One electron on the bare nuclei of C₆H₄ (SMILES C#CC(=C)C#C)

The 10 nuclei of C₆H₄ are fixed by this idealized Z-matrix, in bohr and degrees:
C1
C2 C1 2.25
C3 C2 2.7 C1 180
C4 C3 2.55 C2 119.5
C5 C3 2.7 C2 121 C4 180
C6 C5 2.25 C3 180
H7 C1 2 C2 180
H8 C4 2.05 C3 121.5 C2 180
H9 C4 2.05 C3 121.5 C2 0
H10 C6 2 C5 180
One nonrelativistic electron in ℝ³ has H = −½Δ − Σ Zᵢ/rᵢ in atomic units. We enclose the deepest levels of this ion, C₆H₄³⁹⁺.

Bounds are rounded outwards (lower ones down, upper ones up). Percentages come from the printed numbers.

Near a nucleus Z, the other 9 attract by Φ + U₁ + U₂ + …, where the multipole Uₗ has the angular mean square (Mₗrˡ)²/(2l+1), so M₁ is the field. Its 1s level should be near e = −Z²/2 − Φ. Distances are shown rounded, but all sums use them unrounded.
C1 and C6: Φ = 6/2.25 + 6/4.95 + 6/6.59 + 6/6.75 + 6/8.62 + 1/2 + 1/8.57 + 1/6.58 + 1/10.4 ≈ 7.239, so e ≈ −25.239. The fields at C1, 1.2 from C2, 0.25 from H7, 0.24 from C3, 0.14 from C4 and 5 more, combine to M₁ = 1.54; M₂ = 0.744 and M₃ = 0.186.
C2 and C5: Φ = 6/2.25 + 6/2.7 + 6/4.54 + 6/4.70 + 6/6.75 + 1/4.25 + 1/6.43 + 1/4.99 + 1/8.66 ≈ 9.084, so e ≈ −27.084. The fields at C2, 1.2 from C1, 0.82 from C3, 0.29 from C4, 0.27 from C5 and 5 more, combine to M₁ = 0.236; M₂ = 0.935 and M₃ = 0.116.
C3: Φ = 2×6/4.95 + 2×6/2.7 + 6/2.55 + 2×1/6.95 + 2×1/4.02 ≈ 10.007, so e ≈ −28.007. The fields, 0.92 from C4, 0.82 from C2, 0.82 from C5, 0.24 from C1 and 5 more, combine to M₁ = 0.038; M₂ = 0.554 and M₃ = 0.309.
C4: Φ = 2×6/6.59 + 2×6/4.54 + 6/2.55 + 2×1/8.50 + 2×1/2.05 ≈ 8.030, so e ≈ −26.030. The fields, 0.92 from C3, 0.29 from C2, 0.29 from C5, 0.24 from H8 and 5 more, combine to M₁ = 1.40; M₂ = 0.475 and M₃ = 0.209.

Cutting space into disjoint balls and their exterior, with Neumann conditions, lowers every level. For a nucleus alone in a ball of radius d, the slopes of hydrogen's regular s and p solutions at Zd give floors, in units of Z²: C (d = 0.9) has its first two levels above −0.504×36 and −0.183×36; H (d = 0.6) has no level under −2.557. In C3's ball the others attract by at most Σ Z/(distance − 0.9) ≈ 2×6/4.05 + 2×6/1.8 + 6/1.65 + 2×1/6.05 + 2×1/3.12, which rounds up to 14.3. The exterior's potential is harmonic, so it is lowest on some ball's surface. For each ball, here are that attraction, the floors under its first two levels, and the floor under the potential on its surface.
ball | others | first | second | surface
C1, C6 | 10.2 | −28.4 | −16.8 | −16.9
C2, C5 | 12.9 | −31.1 | −19.5 | −19.6
C3 | 14.3 | −32.5 | −20.9 | −21.0
C4 | 11.1 | −29.3 | −17.7 | −17.8
H8 (the worst H) | 10.7 | −13.3 | – | −12.4
So at most 6 levels lie under ρ = −21, set by C3's surface, and the ground energy is at least −32.5, against −800 for the united atom.

With that count, Temple's lower bound lies about σ²/(−21 − e) under the energy of a trial function with variance σ². A plain 1s has σ² ≈ M₁²/Z² + 9M₂²/2Z⁴ + 45M₃²/Z⁶. The factor 1 + Σ Uₗ(1/(lZ²) + r/((l+1)Z)), over l ≤ L, cancels those multipoles and gains about 9M₁²/4Z⁴ + 15M₂²/2Z⁶ + 525M₃²/8Z⁸.
C1 and C6: σ² ≈ 1.54²/36 + 0.744²/288 + 0.186²/1037 ≈ 0.068, and with every remainder bounded it is at most 0.069, costing 0.069/4.24 = 0.016. Polarizing gains 0.0041 + 8.9×10⁻⁵ + 1.4×10⁻⁶, and leaves σ² ≤ 0.0030, 0.00031, 0.00024 for L = 1, 2, 3.
C2 and C5: σ² ≈ 0.236²/36 + 0.935²/288 + 0.116²/1037 ≈ 0.0046, and with every remainder bounded it is at most 0.0048, costing 0.0048/6.08 = 0.00079. Polarizing gains 9.7×10⁻⁵ + 0.00014 + 5.3×10⁻⁷, and leaves σ² ≤ 0.0032, 4.0×10⁻⁵, 2.9×10⁻⁵ for L = 1, 2, 3.
C3: σ² ≈ 0.038²/36 + 0.554²/288 + 0.309²/1037 ≈ 0.0012, and with every remainder bounded it is at most 0.0013, costing 0.0013/7.01 = 0.00019. Polarizing gains 2.5×10⁻⁶ + 4.9×10⁻⁵ + 3.7×10⁻⁶, and leaves σ² ≤ 0.0012, 0.00011, 5.7×10⁻⁶ for L = 1, 2, 3.
C4: σ² ≈ 1.40²/36 + 0.475²/288 + 0.209²/1037 ≈ 0.055, and with every remainder bounded it is at most 0.056, costing 0.056/5.03 = 0.011. Polarizing gains 0.0034 + 3.6×10⁻⁵ + 1.7×10⁻⁶, and leaves σ² ≤ 0.0014, 0.00020, 0.00013 for L = 1, 2, 3.

Lehmann's method treats the 6 functions together: if (H−λ)(H−ρ) is negative on the span of m of them, m levels lie between λ and ρ. Terms between sites are bounded by Cauchy–Schwarz. This and Ritz's upper bounds take 0.8 s of interval arithmetic. The table has each level's enclosure without polarization, its widths before rounding as L grows, and the best enclosure.
level | near | L=0 | widths at L=1, 2, 3 | best | width/Φ
1 | C3 | [−28.00698, −28.00679] | 0.0002, 2×10⁻⁵, 2×10⁻⁶ | [−28.006855, −28.006853] | 2×10⁻⁵%
2 | C2/C5 | [−27.08498, −27.08418] | 0.0005, 1×10⁻⁵, 1×10⁻⁵ | [−27.08444, −27.08442] | 0.0002%
3 | C2/C5 | [−27.08498, −27.08418] | 0.0005, 1×10⁻⁵, 1×10⁻⁵ | [−27.08444, −27.08442] | 0.0002%
4 | C4 | [−26.042, −26.030] | 0.0003, 4×10⁻⁵, 2×10⁻⁵ | [−26.03374, −26.03371] | 0.0004%
5 | C1/C6 | [−25.256, −25.239] | 0.0007, 8×10⁻⁵, 6×10⁻⁵ | [−25.24366, −25.24359] | 0.001%
6 | C1/C6 | [−25.256, −25.239] | 0.0007, 8×10⁻⁵, 6×10⁻⁵ | [−25.24366, −25.24359] | 0.001%

C2 and C5, 4.70 apart, have an element of H − e of at most 3×10⁻⁶ between their functions. Levels 2 and 3 aren't resolved, and differ by at most 2.0×10⁻⁵. The C levels spread over at least 2.76, from C3 up to C1/C6. To more digits C4's e is in [−26.0302400, −26.0302399], so level 4 lies between 0.00347 and 0.00351 below it. The balls' −32.5 was 16% too low.